Ground state of 4 logarithmic charges on the interval (−1, 3) beside 3 fixed charges

4 classical unit charges move on the interval (−1, 3), with the pair energy −ln|x − x′|. Each also has the energy U(x) = −(3/2) ln|x + 1| − (1/2) ln|x| − 3 ln|x − 3|, from a charge 3/2 fixed at −1, a charge 1/2 fixed at 0 and a charge 3 fixed at 3. Find the lowest energy E₀, and how many charges lie on each side of 0.

Bounds, including the cost of any other n, are rounded outwards (lower ones down, upper ones up). Gaps come from the printed bounds.

With the order fixed, and the number n of charges left of 0, every term is convex, so the energy lies above its tangent plane and a stationary point is that sector's minimum. Following Stieltjes, let y = Π(x − x_i). The force on x_i from the other mobile charges is y″/(2y′), and must equal U′ = −(3/2)/(x + 1) − (1/2)/x − 3/(x − 3). So (x³ − 2x² − 3x)y″ + (10x² − 5x − 3)y′ vanishes at all 4 zeros of y, and is a multiple of y. The leading power fixes the factor as 52x + λ, with λ still free.

Moving 52xy to the left leaves a tridiagonal eigenvalue problem for λ:
1 ↦ −52x
x ↦ −42x² − 5x − 3
x² ↦ −30x³ − 14x² − 12x
x³ ↦ −16x⁴ − 27x³ − 27x²
x⁴ ↦ −44x⁴ − 48x³
The leading minors of λ minus this matrix, by the three-term recursion, are
λ
λ² + 5λ − 156
λ³ + 19λ² − 590λ − 2184
λ⁴ + 46λ³ − 887λ² − 22164λ + 67392
λ⁵ + 90λ⁴ + 369λ³ − 75784λ² − 454704λ + 4642560

The last has 5 real roots. Each gives a y with a different n, as isolating its zeros in interval arithmetic shows, so every sector is covered. Σx and E use the unrounded zeros.
λ | Σx | zeros | n | E, at least
−71.39 | −1.712 | −0.821, −0.559, −0.274, −0.058 | 4 | −2.2103
−37.721 | 0.392 | −0.764, −0.429, −0.105, 1.69 | 3 | −8.3676
−12.164 | 1.99 | −0.686, −0.243, 1.012, 1.907 | 2 | −11.2483
5.498 | 3.094 | −0.584, 0.449, 1.217, 2.011 | 1 | −11.732895
25.777 | 4.361 | 0.168, 0.701, 1.389, 2.104 | 0 | −10.0836
Each sector attains its E, so −11.732895 ≤ E₀ ≤ −11.732894, with n = 1. Any other n costs at least 0.48 more. For n = 1, y ≈ x⁴ − 3.094x³ + 1.751x² + 1.176x − 0.6415.

Cluster bounds, for comparison. Averaging over all subsets of m charges, E is 12/(m(m − 1)) times the mean energy of a subset in the weaker field tU, with t = (m − 1)/3. The same equation gives a subset's minimum. The last column is the gap per pair, relative to the unit coupling.
m | t | best positions | minimum | factor | lower bound | gap
2 | 1/3 | −0.527, 1.659 | −2.42819 | 6 | −14.570 | 47%
3 | 2/3 | −0.567, 0.754, 1.893 | −6.39040 | 2 | −12.781 | 17%